Bazley's projection for a perturbed oscillator on the line

(a) A particle on the line has H = −d²/dx² + V with V = V₀ + P, V₀ = 4x² and P = 1/(2(x² + 4)) (ħ²/2m = 1). E₀ is its lowest energy. Bound E₀ from below using only matrix elements of 1/P.
(b) As in (a), with P = 12/(x² + 4).

Bounds are rounded outwards (lower ones down, upper ones up). Gaps and percentages come from the rounded numbers as printed.

(a) The ground state has no node, so work among even states. By symmetry all formulas are written for x > 0.

With V₀ alone the levels are eₙ = 2(4n + 1), so E₀ ≥ 2. As P > 0, Cauchy–Schwarz gives P ≥ Σ|φᵢ⟩(M⁻¹)ᵢⱼ⟨φⱼ| over the first few eigenfunctions, with Mᵢⱼ = (φᵢ, φⱼ/P). This leaves all other levels unmoved. Here 1/P = 2x² + 8. In units of ‖φ₀‖², integrals are averages over e^(−2x²), with ⟨xⁿ⁺²⟩/⟨xⁿ⟩ = (n + 1)/4.

Start with φ₀ = e^(−x²):
  M₀₀ = ⟨8 + 2x²⟩ = 8 + 1/2 = 17/2
The lowest level moves to 2 + 2/17 = 36/17, which is under e₁ = 10 and so bounds E₀.

Add φ₁ = (1 − 4x²)e^(−x²), of energy 10 and squared norm 2:
  M₀₁ = ⟨8 − 30x² − 8x⁴⟩ = 8 − 15/2 − 3/2 = −1
  M₁₁ = ⟨8 − 62x² + 112x⁴ + 32x⁶⟩ = 8 − 31/2 + 21 + 15/2 = 21
On this span the operator is diag(e) + M⁻¹diag(‖φ‖²) = [[752/355, 4/355], [2/355, 3584/355]]. Its characteristic equation 355E² − 4336E + 7592 = 0 has no root below 2.1183, which is under e₂ = 18 and so bounds E₀.

Add φ₂ = (1 − 8x² + 16x⁴/3)e^(−x²), of energy 18 and squared norm 8/3:
  M₀₂ = ⟨8 − 62x² + 80x⁴/3 + 32x⁶/3⟩ = 8 − 31/2 + 5 + 5/2 = 0
  M₁₂ = ⟨8 − 94x² + 824x⁴/3 − 96x⁶ − 128x⁸/3⟩ = 8 − 47/2 + 103/2 − 45/2 − 35/2 = −4
  M₂₂ = ⟨8 − 126x² + 1696x⁴/3 − 1600x⁶/3 + 512x⁸/9 + 512x¹⁰/9⟩ = 8 − 63/2 + 106 − 125 + 70/3 + 105/2 = 100/3
On this span the operator is diag(e) + M⁻¹diag(‖φ‖²) = [[18368/8671, 100/8671, 16/8671], [50/8671, 87560/8671, 136/8671], [6/8671, 102/8671, 156788/8671]]. Its characteristic equation 8671E³ − 262716E² + 2100856E − 3353824 = 0 has no root below 2.11831, which is under e₃ = 26 and so bounds E₀.

Upper bound. Take ψ = (4 + x²)φ with φ = e^(−6x²/5), where the prefactor cancels the denominator of P. Averaging over the normalized φ², ⟨xⁿ⁺²⟩/⟨xⁿ⟩ = 5(n + 1)/24, so ⟨x²⟩ = 5/24, ⟨x⁴⟩ = 25/192 and ⟨x⁶⟩ = 625/4608. Then
  norm = ⟨x⁴ + 8x² + 16⟩ = 25/192 + 5/3 + 16 = 1139/64
  kinetic = ⟨144x⁶/25 + 912x⁴/25 + 1444x²/25⟩ = 25/32 + 19/4 + 361/30 = 8431/480
  potential = ⟨4x⁶ + 32x⁴ + 129x²/2 + 2⟩ = 625/1152 + 25/6 + 215/16 + 2 = 23209/1152
and E₀ ≤ (8431/480 + 23209/1152)/(1139/64) < 2.11899.

So 2.11831 ≤ E₀ ≤ 2.11899, a gap of 0.58% of the shift that P causes (0.118). Numerically (uncertified) E₀ ≈ 2.118318. On the same scale the lower bounds 2.00000, 2.11764, 2.11830 and 2.11831 miss it by 100%, 0.57%, 0.015% and 0.0068%, and the upper by 0.57%.

(b) With V₀ alone the levels are eₙ = 2(4n + 1), so E₀ ≥ 2. Here 1/P = x²/12 + 1/3.

Start with φ₀ = e^(−x²):
  M₀₀ = ⟨1/3 + x²/12⟩ = 1/3 + 1/48 = 17/48
The lowest level moves to 2 + 48/17 = 82/17, which is under e₁ = 10 and so bounds E₀.

Add φ₁ = (1 − 4x²)e^(−x²), of energy 10 and squared norm 2:
  M₀₁ = ⟨1/3 − 5x²/4 − x⁴/3⟩ = 1/3 − 5/16 − 1/16 = −1/24
  M₁₁ = ⟨1/3 − 31x²/12 + 14x⁴/3 + 4x⁶/3⟩ = 1/3 − 31/48 + 7/8 + 5/16 = 7/8
On this span the operator is diag(e) + M⁻¹diag(‖φ‖²) = [[1718/355, 96/355], [48/355, 4366/355]]. Its characteristic equation 355E² − 6084E + 21116 = 0 has no root below 4.83453, which is under e₂ = 18 and so bounds E₀.

Upper bound. Take ψ = (4 + x²)φ with φ = e^(−23x²/20), where the prefactor cancels the denominator of P. Averaging over the normalized φ², ⟨xⁿ⁺²⟩/⟨xⁿ⟩ = 5(n + 1)/23, so ⟨x²⟩ = 5/23, ⟨x⁴⟩ = 75/529 and ⟨x⁶⟩ = 1875/12167. Then
  norm = ⟨x⁴ + 8x² + 16⟩ = 75/529 + 40/23 + 16 = 9459/529
  kinetic = ⟨529x⁶/100 + 828x⁴/25 + 1296x²/25⟩ = 75/92 + 108/23 + 1296/115 = 7719/460
  potential = ⟨4x⁶ + 32x⁴ + 76x² + 48⟩ = 7500/12167 + 2400/529 + 380/23 + 48 = 847736/12167
and E₀ ≤ (7719/460 + 847736/12167)/(9459/529) < 4.83508.

So 4.83453 ≤ E₀ ≤ 4.83508, a gap of 0.019% of the shift that P causes (2.83). Numerically (uncertified) E₀ ≈ 4.834699. On the same scale the lower bounds 2.00000, 4.82352 and 4.83453 miss it by 100%, 0.40% and 0.0060%, and the upper by 0.013%.